Weighted clusters for the spin-1/2 Heisenberg model on the J₁–J₂ triangular lattice, J = (−1, 1)

Spins 1/2 sit on the infinite J₁–J₂ triangular lattice. Its 2D cell has one site (A), and A(1,0) is A shifted by (1,0) cells. Each cell's six bonds form two symmetry classes:
class 1, J₁ = −1: A–A(1,0), A–A(0,1), A–A(1,−1) (first neighbours, making a connected net)
class 2, J₂ = 1: A–A(1,1), A–A(2,−1), A–A(1,−2) (second neighbours, making separate nets)
H = Σ J Sᵢ·Sⱼ counts each bond once, with ħ = 1. Bound the ground-state energy per site, e.

Bounds are rounded outwards (lower ones down, upper ones up), and a tiny safety margin can shift even round values. Gaps and percentages come from the printed numbers.

Let c₁, c₂ be the means of ⟨S·S⟩ over each class. Then e = −3c₁ + 3c₂. Adding angular momenta shows −c₁ ≥ −1/4 on a bond and 3c₂ ≥ −3/4 on a triangle (A, A(1,1), A(−1,2)). Multiplying by 3 and 1 and summing gives e ≥ −1.5000.

Any state bounds e from above. These repeat a unit along the given cell vectors, perhaps with commuting or disjoint gates on top, so that interval arithmetic can evaluate them on the infinite lattice.
optimized unit | repeated by | e ≤
four unentangled spins | (2,−4) (1,0) | −0.5 + 10⁻⁶
four spins with 24 commuting gates exp(−iθSᶻSᶻ), one a bond, in local axes | (2,−4) (1,0) | −0.6327
one 16-site cluster | (4,−4) (1,3) | −0.5855
one 16-site cluster joined by three 4-site gates | (4,−4) (1,3) | −0.6200

For Anderson's cluster bound, spread one cell's total couplings, −3 for c₁ and 3 for c₂, over the matching terms in a cluster, to make an operator W. Averaged over its symmetry copies, ⟨W⟩ = e in the ground state, so e ≥ λ for its lowest eigenvalue λ. The weights can be tuned, and other terms added with weights that cancel over equivalent places, since neither changes that average. These are six of 50 clusters tried with tuned weights, each the best trade-off of bound and simplicity in its size range, except III, picked as a weaker contrast:
I, a tetrahedron with one of its 21 neighbours: A, A(1,0), A(0,−1), A(−1,1), A(−2,0)
II, a tetrahedron with three of its 21 neighbours: A, A(1,0), A(0,−1), A(−1,1), A(−2,0), A(0,2), A(2,−2)
III, A with six of its twelve neighbours: A, A(1,0), A(−1,0), A(0,1), A(0,−1), A(1,−1), A(−1,1)
IV, a tetrahedron with six of its 21 neighbours: A, A(1,0), A(0,−1), A(−1,1), A(−1,0), A(0,1), A(1,−1), A(−2,0), A(0,2), A(2,−2)
V, A with its twelve neighbours: A, A(1,0), A(−1,0), A(0,1), A(0,−1), A(1,−1), A(−1,1), A(1,1), A(−1,−1), A(2,−1), A(−2,1), A(1,−2), A(−1,2)
VI, A with its twelve neighbours and one further site: A, A(−1,0), A(0,−1), A(−1,1), A(1,0), A(0,1), A(1,−1), A(−2,0), A(−1,−1), A(−2,1), A(1,−2), A(−1,2), A(1,1), A(2,−1)

The table has certified lower bounds on e, with the number of free weights in brackets. The gap is from a row's best bound to the best trial state's energy, relative to that energy's magnitude, 0.6327.
cluster | sites | bonds by class | equal weights | tuned weights | added pair terms | added four-site terms | gap | seconds
I | 5 | 3+5 | −1.1839 | −0.9400 (3) | none free | −0.9226 (4) | 46% | <0.1
II | 7 | 3+9 | −1.3542 | −0.9213 (1) | none free | none free | 46% | <0.1
III | 7 | 12+6 | −1.0001 | −1.0001 (1) | none free | none free | 58% | <0.1
IV | 10 | 15+12 | −0.9456 | −0.8601 (5) | −0.8596 (6) | −0.8383 (24) | 32% | 0.9
V | 13 | 24+18 | −0.8970 | −0.8000 (4) | −0.7986 (5) | −0.7819 (51) | 24% | 12
VI | 14 | 27+20 | −0.9232 | −0.7968 (25) | −0.7874 (44) | not run | 24% | 10
On V, tuned weights close 37% of the gap from −0.8970, added pair terms 0.53% and added four-site terms 6.3%. The 5 sites of I beat the 7 of III by 0.0775.

Number the sites of V from 1 to 13. Each row's terms share its weight evenly.
for | terms | equal weight | mean in a ground state of that W | tuned weight
c₁ | 1–2, 1–3, 1–4, 1–5, 1–6, 1–7 | −0.75 | 0.001 | −1.356
c₁ | 2–4, 2–6, 3–5, 3–7, 4–7, 5–6 | −0.75 | 0.119 | −0.125
c₁ | 2–8, 2–10, 3–9, 3–11, 4–8, 4–13, 5–9, 5–12, 6–10, 6–12, 7–11, 7–13 | −1.5 | 0.059 | −1.519
c₂ | 1–8, 1–9, 1–10, 1–11, 1–12, 1–13 | 1 | −0.164 | 2.138
c₂ | 2–5, 2–7, 3–4, 3–6, 4–6, 5–7 | 1 | −0.233 | 0.156
c₂ | 8–10, 8–13, 9–11, 9–12, 10–12, 11–13 | 1 | −0.321 | 0.706
Equal weights let c₂ be −0.321 on 8–10 but −0.164 on the equivalent 1–8. Tuning gives these two terms the weights 0.12 and 0.36, and both means become −0.185 in a mixture of the tuned W's lowest states. For total Sᶻ = 1/2, 3/2, 5/2, 7/2, 9/2, W's lowest levels are −0.7999, −0.7954, −0.7903, −0.7777, −0.7244, and no other sector goes below the least of them. With these rounded weights, interval Cholesky factorization proves W ≥ −0.8000, so e ≥ −0.8000.

That optimum still tells apart operators that the lattice makes equivalent. Added terms equalize the set below.
added terms | mean beforehand | weight
S·S on 2–3, 4–5, 6–7 | −0.128 | 0.09
S·S on 2–12, 2–13, 3–12, 3–13, 4–10, 4–11, 5–10, 5–11, 6–8, 6–9, 7–8, 7–9 | −0.156 | −0.09
The six earlier weights are now −1.73, 0.15, −1.42, 2.08, 0.24, 0.68. With this rounding, W ≥ −0.7987, so e ≥ −0.7987, a gain of 0.0013. The table's −0.7986 comes from a separate certificate, with the weights tuned to seven decimals.

The best lower bound is the table's entry for V with added four-site terms, whose certificate isn't printed. So −0.7819 ≤ e ≤ −0.6327, which is 0.1327 to 0.2819 below the unentangled state's −0.5. Diagonalizing 16 sites with periods (4,−4) (1,3) gives an uncertified −0.7275.
uncertified mean | optimum of cluster V | best trial state | difference × coefficient in e
c₁ | 0.0761 | 0.0823 | −0.0186
c₂ | −0.1845 | −0.1286 | 0.1677
The last column adds up to 0.1491, which differs from cluster V's gap of 0.1492 owing to rounding.

Retuning cluster V, without added terms, at other values of J₂ gives these bounds, beside its uncertified means:
J₂ | e ≥ | c₁ | c₂
0.25 | −0.5626 | 0.25 | 0.25
0.5 | −0.5366 | 0.10 | −0.16
0.75 | −0.6636 | 0.09 | −0.18
1.25 | −0.9408 | 0.08 | −0.19
1.5 | −1.0848 | 0.07 | −0.19
2 | −1.3794 | 0.06 | −0.20
Used as a trial state at another J₂, the original ground state has energy e + (3c₂)(J₂ − 1), which can't be below that row's bound. Since e ≤ −0.6327, J₂ = 2 gives c₂ ≥ (−1.3794 + 0.6327)/3 ≥ −0.249 and J₂ = 0.5 gives c₂ ≤ (−0.5366 + 0.6327)/(−1.5) ≤ −0.064.